Which operators carry a lower bound: the π and unpaired electrons of the radical cation of nitromethane

CH₃NO₂⁺, the radical cation of nitromethane (SMILES C[N+](=O)[O-], with its heavy atoms numbered from the left). Its heavy atoms lie in the xy plane. Bond lengths in Å: N–O4 1.16. We keep 5 electrons in 4 atom-centred combinations of ROHF/6-31G orbitals of the doublet, and freeze the other 26. They are 1 = pz(N), 2 = pz(O4), 3 = pz(O3), 4 = p(O3).

Let a_p and b_p remove an up and a down electron from orbital p, and E_pq = a_p†a_q + b_p†b_q. Then H = Σ h_pq E_pq + ½ Σ (pq|rs) (E_pq E_rs − δ_qr E_ps) is defined by these rounded integrals, with h_pq = h_qp and (pq|rs) = (qp|rs) = (rs|pq). Any others are set to zero. That can drop small repulsion integrals, apart from their mean field, which we add to h. With that and the rounding, this H is only a model of the active space. Energies are in millihartree.
h11 = −2564, h22 = −2151, h33 = −2946, h44 = −2876, h12 = −161, h13 = −157, h23 = 7
(11|11) = 794, (11|22) = 394, (11|33) = 389, (11|44) = 392, (22|22) = 824, (22|33) = 230, (22|44) = 248, (33|33) = 839, (33|44) = 716, (44|44) = 756
(12|12) = 4, (13|13) = 3, (14|14) = 2, (34|34) = 39
(11|12) = −12, (11|13) = −7, (22|12) = −8, (22|13) = −5, (22|23) = 8, (33|12) = −6, (33|13) = −6, (33|23) = 6, (44|12) = −6, (44|13) = −6, (44|23) = 5

E₀ is the lowest energy of this finite-basis H for 5 electrons with total spin 1/2. ⟨H⟩ is linear in the moments γ_pq = ⟨E_pq⟩ and Γ(pq|rs) = ⟨E_pq E_rs⟩ − δ_qr γ_ps, the spin-free one- and two-electron reduced density matrices (RDMs). As H is real, we can take the state to be real, with γ_pq = γ_qp and Γ(pq|rs) = Γ(rs|pq) = Γ(qp|sr). Minimizing ⟨H⟩ over all values of the moments that meet a chosen set of necessary conditions is a semidefinite program, and gives a lower bound (the variational 2-RDM method, or bootstrap).

Our operators are the excitations E_pq, the triplet excitations M_pq = √6 b_p†a_q, the singlet pairs S_pq = b_q a_p + b_p a_q, the triplet pairs T_pq = √6 a_q a_p, the hole pairs S† and T†, and c_p = √2 a_p and c†. The square roots only clear fractions. Averaging a state over all directions of its spin leaves γ and Γ unchanged, so we always do so, for trial states too. Then γ and Γ determine the averages of our operators' products, through ⟨a_p†a_q⟩ = γ_pq/2, ⟨a_p†b_r†b_s a_q⟩ = [2Γ(pq|rs) + Γ(ps|rq)]/6 and ⟨a_p†a_r†a_s a_q⟩ = [Γ(pq|rs) − Γ(ps|rq)]/6, and the same with a and b exchanged.

The N-representability conditions that we impose are:
- Sum rules, two for the number of electrons and one for the total spin: Σ γ_pp = 5, Σ_r Γ(pq|rr) = 4γ_pq and Σ Γ(pq|qp) = −4.
- The square O†O has ⟨O†O⟩ ≥ 0 for every real combination O of the operators in a chosen basis, so that their moment matrix ⟨A†B⟩ is positive semidefinite. It has a block for each type of operator, and the constant 1 counts as type E. Complete blocks give the P (S, T), Q (S†, T†) and G (E, M) conditions.

For a cubic operator O, the three-body terms cancel in the anticommutator {O†, O} = O†O + OO†, which we take as its square. So ⟨{O†, O}⟩ ≥ 0 is one more condition on the same moments (Erdahl). Cubic operators in the basis get blocks of their own, with entries ⟨{A†, B}⟩. The blocks Ec and Ma hold the products E_pq c_r (spin 1/2) and M_pq a_r (spin 3/2), and if complete they give the T2 condition. Sc and Ta hold S_pq c_r (spin 1/2) and T_pq a_r (spin 3/2), and give T1. Not all are independent, as S_pq c_r + S_qr c_p + S_rp c_q = 0.

This H is small enough to diagonalize, so we do that first. To make a trial state, we take the main kets of the exact lowest state, and optimize and round their amplitudes. This trial state, which we don't normalize, gives an upper bound. In its kets, pq creates the singlet pair a_p†b_q† + a_q†b_p†, pp creates a_p†b_p†, and a lone p creates a_p†.
ψ = 100|12 33 4⟩ + 71|22 33 4⟩ − 54|11 23 4⟩ + 50|11 33 4⟩ + 42|13 22 4⟩ + 11|11 22 4⟩ − 6|11 34 2⟩ + 4|14 33 2⟩ + 4|22 34 1⟩
Its energy is U ≈ −9316.793, and its correlation energy, counted from the determinant of its most occupied natural orbitals, is 48. The orbitals hold 1.08, 1.17, 1.75 and 1.00 electrons. By the gap we mean U minus the lower bound, and by a gain or loss a rise or fall of the lower bound. We also use E₀ to judge our progress and decide when to stop.

With every linear and quadratic operator in the basis the gap is 5.64, and we keep those throughout. We start with all 116 cubic operators as well. The bound is then −9317.010, and the gap is 0.217. The question is which of our operators the bound needs, if we let the gap grow to a limit of about 3.5. Choices are made before rounding, and ties or very near ties are broken arbitrarily. Gains, losses and computed bounds follow from the rounded gaps, so a very small gain or loss shows as zero. Moments, matrix entries, weights and other diagnostics are each rounded from unrounded values, so they can disagree in the last digits, or show as zero when small. Numbers are computed in floating point unless they are called proved. Proved bounds are rounded outwards, and the windows between them come from the printed numbers, as do percentages. By the minimizer we mean the optimal moments, taken near their analytic centre if they aren't unique.

block | operators | gap without it | gap with no other cubic block
Ec | 64 | 0.426 | 0.546
Ma | 24 | 0.227 | 1.940
Sc | 24 | 0.524 | 0.640
Ta | 4 | 0.217 | 5.08

To make the search smaller, we first try removing each whole block, largest first, and do so unless the total loss would be too great. That removes blocks Ec, Ma and Ta, which leaves a gap of 0.640. We then try removing each operator in turn, and drop S11c4, S13c2, S13c4, S14c2, S33c4, S34c1, S34c2, S44c2 and S44c3, which add little. That leaves a gap of 0.645. From here we remove one operator at a time. Removing an operator is like adding an infinite ε to its diagonal entry in the moment matrix. As ε grows, the bound falls at the rate Z, the operator's diagonal entry in the certificate's Gram matrix. But Z shrinks as other operators take over, at first over the range r = −Z/(dZ/dε). So Zr is a rough guide to the loss. It is usually too low, and far too low if the others can't take over fully. One extra solve gives Z and r for every operator, from the interior-point solver's Hessian on the central path at a barrier weight of gap/200. The first time, we try every removal by solving again. After that we try the four with the least Zr, five at random, and those that lost least when last tried. We take the one that loses least, and the tables show it with a random sample of the others that we tried.

With 15 operators left, the gap is 0.645. We try 15 removals, and show 9.
operator | Z | r | Zr | loss
S11c3 | 15 | 0.042 | 0.63 | 0.387
S12c3 | 5.5 | 0.043 | 0.24 | 0.617
S12c4 | 9.2 | 0.15 | 1.4 | 0.739
S14c3 | 0.023 | 0.31 | 0.007 | 0.010
S22c1 | 82 | 0.046 | 3.8 | 2.069
S22c3 | 4.2 | 0.0061 | 0.026 | 0.055
S23c4 | 4.5 | 0.27 | 1.2 | 0.739
S33c1 | 8.6 | 0.11 | 0.95 | 0.528
S44c1 | 0.11 | 0.055 | 0.006 | 0.016
We remove S14c3, which takes three electrons from pz(N), pz(O3) and p(O3).

With 14 operators left, the gap is 0.655. We try 6 removals.
operator | Z | r | Zr | loss
S12c4 | 9.4 | 0.15 | 1.4 | 0.729
S22c3 | 4.1 | 0.0059 | 0.024 | 0.048
S22c4 | 0.0074 | 1.4 | 0.010 | 0.022
S33c1 | 8.7 | 0.11 | 1.0 | 0.529
S33c2 | 2.7 | 0.038 | 0.10 | 0.138
S44c1 | 0.11 | 0.053 | 0.006 | 0.016
We remove S44c1, which takes three electrons from pz(N) and p(O3).
The new minimizer has γ12 = 0.783 (0.787 in ψ; coefficient −322 in ⟨H⟩, counting every term with this moment). For A = S22c1, B = S11c2, C = S44c1 and D = S33c2,
⟨{A†, A}⟩ = 8 − 4γ11 − 8γ22 + 4Γ(11|22) + 4Γ(22|22) = 0.4032
⟨{A†, B}⟩ = 4γ12 − 4Γ(11|12) − 4Γ(12|22) = −0.4722, ⟨{B†, B}⟩ = 8 − 8γ11 − 4γ22 + 4Γ(11|11) + 4Γ(11|22) = 0.6164
⟨{A†, C}⟩ = 4Γ(24|24) = −0.0046, ⟨{B†, C}⟩ = −4Γ(14|24) = −0.0097, ⟨{C†, C}⟩ = 8 − 4γ11 − 8γ44 + 4Γ(11|44) + 4Γ(44|44) = 0.042
⟨{A†, D}⟩ = −4Γ(13|23) = 0.2309, ⟨{B†, D}⟩ = 4Γ(13|13) = 0.169, ⟨{C†, D}⟩ = 0, ⟨{D†, D}⟩ = 8 − 4γ22 − 8γ33 + 4Γ(22|33) + 4Γ(33|33) = 3.26
So O = A + 0.8B + 0.3C − 0.1D has ⟨{O†, O}⟩ = −0.0021, against 0.0013 in ψ.

With 13 operators left, the gap is 0.671. We try 7 removals, and show 5.
operator | Z | r | Zr | loss
S12c4 | 9.4 | 0.15 | 1.4 | 0.750
S22c3 | 4.2 | 0.0060 | 0.025 | 0.047
S22c4 | 0.0070 | 1.4 | 0.010 | 0.020
S24c1 | 34 | 0.035 | 1.2 | 0.750
S24c3 | 12 | 0.10 | 1.2 | 0.750
We remove S22c4, which takes three electrons from pz(O4) and p(O3).

With 12 operators left, the gap is 0.691. We try 8 removals, and show 6.
operator | Z | r | Zr | loss
S12c3 | 5.8 | 0.041 | 0.24 | 0.626
S22c3 | 3.9 | 0.0057 | 0.022 | 0.031
S23c1 | 16 | 0.0067 | 0.11 | 0.097
S23c4 | 4.7 | 0.26 | 1.2 | 0.730
S33c1 | 9.0 | 0.12 | 1.1 | 0.566
S33c2 | 2.7 | 0.037 | 0.10 | 0.121
We remove S22c3, which takes three electrons from pz(O4) and pz(O3).
The new minimizer has Γ(22|33) = 1.977 (1.988 in ψ) and Γ(13|22) = 0.661 (0.654 in ψ; coefficient −10 in ⟨H⟩). For A = S22c3, B = S23c1, C = S22c1 and D = S33c1,
⟨{A†, A}⟩ = 8 − 8γ22 − 4γ33 + 4Γ(22|22) + 4Γ(22|33) = 1.5054
⟨{A†, B}⟩ = 2γ12 − 2Γ(12|22) + 2Γ(13|32) = −1.2506, ⟨{B†, B}⟩ = 4 − 2γ11 − 2γ22 − 2γ33 + Γ(11|22) + Γ(11|33) + 2Γ(22|33) + 2Γ(23|32) = 1.2176
⟨{A†, C}⟩ = −4γ13 + 4Γ(13|22) = 0.7517, ⟨{B†, C}⟩ = −4γ23 + 2Γ(11|23) + 4Γ(22|23) = −0.5705, ⟨{C†, C}⟩ = 8 − 4γ11 − 8γ22 + 4Γ(11|22) + 4Γ(22|22) = 0.4042
⟨{A†, D}⟩ = −4Γ(12|32) = 0.460, ⟨{B†, D}⟩ = −4γ23 + 2Γ(11|23) + 4Γ(23|33) = −1.024, ⟨{C†, D}⟩ = 4Γ(23|23) = 0.118, ⟨{D†, D}⟩ = 8 − 4γ11 − 8γ33 + 4Γ(11|33) + 4Γ(33|33) = 2.70
So O = A + 0.8B − 0.74C + 0.17D has ⟨{O†, O}⟩ = −0.0058, against 0.0051 in ψ.

With 11 operators left, the gap is 0.722. We try 9 removals, and show 6.
operator | Z | r | Zr | loss
S11c2 | 27 | 0.036 | 1.0 | 1.019
S12c3 | 5.7 | 0.046 | 0.26 | 0.963
S12c4 | 9.1 | 0.17 | 1.5 | 0.737
S23c1 | 9.4 | 0.0049 | 0.046 | 0.091
S33c1 | 7.9 | 0.14 | 1.1 | 0.551
S33c2 | 3.6 | 0.050 | 0.18 | 0.122
We remove S23c1, which takes three electrons from pz(N), pz(O4) and pz(O3).
The new minimizer has Γ(11|33) = 1.751 (1.758 in ψ) and Γ(33|33) = 1.490 (1.514 in ψ). For A = S11c3, B = S33c1, C = S22c1 and D = S23c1,
⟨{A†, A}⟩ = 8 − 8γ11 − 4γ33 + 4Γ(11|11) + 4Γ(11|33) = 1.1571
⟨{A†, B}⟩ = 4γ13 − 4Γ(11|13) − 4Γ(13|33) = −1.1311, ⟨{B†, B}⟩ = 8 − 4γ11 − 8γ33 + 4Γ(11|33) + 4Γ(33|33) = 2.7021
⟨{A†, C}⟩ = −4Γ(12|32) = 0.4608, ⟨{B†, C}⟩ = 4Γ(23|23) = 0.1168, ⟨{C†, C}⟩ = 8 − 4γ11 − 8γ22 + 4Γ(11|22) + 4Γ(22|22) = 0.4056
⟨{A†, D}⟩ = 2γ12 − 2Γ(11|12) − 2Γ(12|33) − 2Γ(13|32) = −0.3134, ⟨{B†, D}⟩ = −4γ23 + 2Γ(11|23) + 4Γ(23|33) = −1.0243, ⟨{C†, D}⟩ = −4γ23 + 2Γ(11|23) + 4Γ(22|23) = −0.5675, ⟨{D†, D}⟩ = 4 − 2γ11 − 2γ22 − 2γ33 + Γ(11|22) + Γ(11|33) + 2Γ(22|33) + 2Γ(23|32) = 1.221
So O = A + 0.64B − 0.6C + 0.5D has ⟨{O†, O}⟩ = −0.0038, against 0.0025 in ψ.

With 10 operators left, the gap is 0.813. We try 9 removals, and show 6.
operator | Z | r | Zr | loss
S11c2 | 25 | 0.027 | 0.68 | 1.153
S11c3 | 15 | 0.062 | 0.93 | 0.379
S12c3 | 5.0 | 0.063 | 0.32 | 1.032
S12c4 | 10 | 0.26 | 2.6 | 0.802
S22c1 | 88 | 0.13 | 11 | 2.66
S33c1 | 8.8 | 0.18 | 1.6 | 0.558
We remove S11c3, which takes three electrons from pz(N) and pz(O3).
The new minimizer has Γ(11|33) = 1.732 (1.758 in ψ) and Γ(33|33) = 1.46 (1.51 in ψ). For A = S11c3, B = S11c2, C = S33c1 and D = S33c2,
⟨{A†, A}⟩ = 8 − 8γ11 − 4γ33 + 4Γ(11|11) + 4Γ(11|33) = 1.139
⟨{A†, B}⟩ = −4γ23 + 4Γ(11|23) = −0.685, ⟨{B†, B}⟩ = 8 − 8γ11 − 4γ22 + 4Γ(11|11) + 4Γ(11|22) = 0.605
⟨{A†, C}⟩ = 4γ13 − 4Γ(11|13) − 4Γ(13|33) = −1.129, ⟨{B†, C}⟩ = −4Γ(13|23) = 0.216, ⟨{C†, C}⟩ = 8 − 4γ11 − 8γ33 + 4Γ(11|33) + 4Γ(33|33) = 2.627
⟨{A†, D}⟩ = −4Γ(12|13) = −0.812, ⟨{B†, D}⟩ = 4Γ(13|13) = 0.161, ⟨{C†, D}⟩ = −4γ12 + 4Γ(12|33) = 2.606, ⟨{D†, D}⟩ = 8 − 4γ22 − 8γ33 + 4Γ(22|33) + 4Γ(33|33) = 3.21
So O = A + 0.9B + 0.7C − 0.38D has ⟨{O†, O}⟩ = −0.041, against 0.012 in ψ.

With 9 operators left, the gap is 1.192. We try 7 removals, and show 5.
operator | Z | r | Zr | loss
S11c2 | 10 | 0.029 | 0.29 | 1.404
S12c3 | 6.1 | 0.087 | 0.53 | 0.983
S12c4 | 10 | 0.21 | 2.1 | 0.726
S24c3 | 13 | 0.13 | 1.7 | 0.726
S33c2 | 0.17 | 0.083 | 0.014 | 0.016
We remove S33c2, which takes three electrons from pz(O4) and pz(O3). That makes S11c2 matter more: its loss rises from 1.404 to 2.09.
The new minimizer has Γ(12|31) = 0.625 (0.619 in ψ; coefficient 0 in ⟨H⟩) and Γ(33|33) = 1.45 (1.51 in ψ). For A = S22c1, B = S12c3, C = S33c1 and D = S33c2,
⟨{A†, A}⟩ = 8 − 4γ11 − 8γ22 + 4Γ(11|22) + 4Γ(22|22) = 0.4039
⟨{A†, B}⟩ = 2γ23 + 2Γ(12|31) − 2Γ(22|23) = 0.9623, ⟨{B†, B}⟩ = 4 − 2γ11 − 2γ22 − 2γ33 + 2Γ(11|22) + Γ(11|33) + 2Γ(12|21) + Γ(22|33) = 2.3913
⟨{A†, C}⟩ = 4Γ(23|23) = 0.1057, ⟨{B†, C}⟩ = 2γ23 − 2Γ(11|23) − 2Γ(12|31) − 2Γ(23|33) = −0.1782, ⟨{C†, C}⟩ = 8 − 4γ11 − 8γ33 + 4Γ(11|33) + 4Γ(33|33) = 2.622
⟨{A†, D}⟩ = −4Γ(13|23) = 0.2096, ⟨{B†, D}⟩ = 2γ13 − 2Γ(12|23) − 2Γ(13|22) − 2Γ(13|33) = 0.225, ⟨{C†, D}⟩ = −4γ12 + 4Γ(12|33) = 2.606, ⟨{D†, D}⟩ = 8 − 4γ22 − 8γ33 + 4Γ(22|33) + 4Γ(33|33) = 3.20
So O = A − 0.43B − 0.18C + 0.11D has ⟨{O†, O}⟩ = −0.0019, against 0.0053 in ψ.

With 8 operators left, the gap is 1.208. We try 7 removals, and show 5.
operator | Z | r | Zr | loss
S11c2 | 10 | 0.088 | 0.88 | 2.09
S12c3 | 4.8 | 0.21 | 1.0 | 1.421
S12c4 | 10 | 0.20 | 2.0 | 0.736
S24c1 | 37 | 0.045 | 1.7 | 0.736
S33c1 | 0.58 | 1.8 | 1.0 | 1.633
We remove S12c4, which takes three electrons from pz(N), pz(O4) and p(O3).
The new minimizer has γ44 = 1.04 (1.00 in ψ) and Γ(13|44) = 0.50 (0.47 in ψ; coefficient −12 in ⟨H⟩). For A = S24c1, B = S24c3, C = S12c4 and D = S23c4,
⟨{A†, A}⟩ = 4 − 2γ11 − 2γ22 − 2γ44 + Γ(11|22) + Γ(11|44) + 2Γ(22|44) + 2Γ(24|42) = 0.995
⟨{A†, B}⟩ = −2γ13 + Γ(13|22) + Γ(13|44) = 0.206, ⟨{B†, B}⟩ = 4 − 2γ22 − 2γ33 − 2γ44 + Γ(22|33) + 2Γ(22|44) + 2Γ(24|42) + Γ(33|44) = 1.258
⟨{A†, C}⟩ = −2 + γ11 + γ22 + γ44 − Γ(11|22) − Γ(12|21) + Γ(14|41) − Γ(22|44) − Γ(24|42) = −1.338, ⟨{B†, C}⟩ = γ13 − Γ(12|23) − Γ(13|22) + Γ(14|43) = 0.390, ⟨{C†, C}⟩ = 4 − 2γ11 − 2γ22 − 2γ44 + 2Γ(11|22) + Γ(11|44) + 2Γ(12|21) + Γ(22|44) = 2.401
⟨{A†, D}⟩ = γ13 − Γ(12|23) − Γ(13|22) + Γ(14|43) = 0.390, ⟨{B†, D}⟩ = −2 + γ22 + γ33 + γ44 − Γ(22|33) − Γ(22|44) − Γ(23|32) − Γ(24|42) + Γ(34|43) = −0.898, ⟨{C†, D}⟩ = −2γ13 + 2Γ(12|23) + 2Γ(13|22) + Γ(13|44) = −0.621, ⟨{D†, D}⟩ = 4 − 2γ22 − 2γ33 − 2γ44 + 2Γ(22|33) + Γ(22|44) + 2Γ(23|32) + Γ(33|44) = 1.47
So O = A − 0.6B + 0.5C − 0.4D has ⟨{O†, O}⟩ = −0.031, against 0.0087 in ψ.

Next we remove these, with the gap after each: S23c4 → 1.944; S24c1 → 1.944; S24c3 → 1.944.

We stop at four operators, the fewest that we set out to keep. The cheapest further removal, of S33c1, would leave a gap of 3.86. We end with these 4 cubic operators, for which the bound is −9318.737 and the gap is 1.944:
Block Sc: S11c2, S12c3, S22c1, S33c1

Losses don't add. Two operators that can stand in for each other lose more together than the sum, and two that need each other lose less. We try all 6 pairs that share an orbital or a block. These are the three that lose most relative to the sum and the two that lose least:
A | B | without A | without B | without both
S11c2 | S12c3 | 2.44 | 2.05 | 3.70
S11c2 | S22c1 | 2.44 | 3.70 | 3.70
S11c2 | S33c1 | 2.44 | 1.92 | 3.06
S12c3 | S22c1 | 2.05 | 3.70 | 3.70
S12c3 | S33c1 | 2.05 | 1.92 | 2.71

For comparison, a greedy search upwards from no cubic operators picks these, with the gap after each: S11c2, S12c3, S22c1 and S33c1 → 1.944.

The dual solution is a certificate: it writes ⟨H⟩ as the bound plus nonnegative terms, such as weighted squares. A term's slack is its value in ψ, so the slacks add up to the gap and show where the bound, or ψ, falls short. In a tight certificate, an operator's square can therefore have a large weight only if the operator nearly annihilates ψ. A certificate's split into squares isn't unique, so squares that we quote in different places can come from different splits.

The sum-of-squares certificate for the conditions that we chose, rounded to rational numbers and verified in exact arithmetic, proves E₀ ≥ −9318.738. These are some of its main squares:
weight | operator | slack
126 | S11† + 0.5 S12† + 0.35 S13† − 0.08 S23† + … | 0.04
70 | E11 − 0.46 E32 − 0.45 E12 − 1.29 + … | 0.10
61 | S22† + 0.53 S12† + 0.24 S33† + 0.07 S13† + … | 0.002
54 | M21 − 0.61 M23 − 0.46 M22 − 0.13 M12 + … | 0.33
23 | M31 + 0.81 M11 − 0.36 M32 − 0.26 M12 + … | 0.11
93 | S22c1 + 0.34 S11c2 − 0.24 S12c3 − 0.09 S33c1 | 0.10
To see why M21 and M23 go together, note that M21|11 23 4⟩ = −M23|12 33 4⟩. These kets have amplitudes −54 and 100 in ψ, so they cancel in M21 − 0.54 M23. Its square averages to 0.55 in ψ, against 0.87 for M21 alone.
The operator M31 + 0.5 M11 puts an electron into the bonding combination of pz(O3) and pz(N), φ3 + 0.5φ1 (where φ_p is orbital p), which already holds 1.99 electrons. So its square averages to only 0.018 in ψ, against 0.47 for M31 alone.
Note that S22c1|13 22 4⟩ = S12c3|12 33 4⟩. These kets have amplitudes 42 and 100 in ψ, so they cancel in S22c1 − 0.42 S12c3. Its square averages to 0.019 in ψ, against 0.39 for S22c1 alone.

With the trial state, we have proved −9318.738 ≤ E₀ ≤ −9316.793, a window of 1.945, or 4.1% of ψ's correlation energy. Our earlier diagonalization gave E₀ ≈ −9316.810, so the lower bound is off by 1.928 and the upper by 0.017.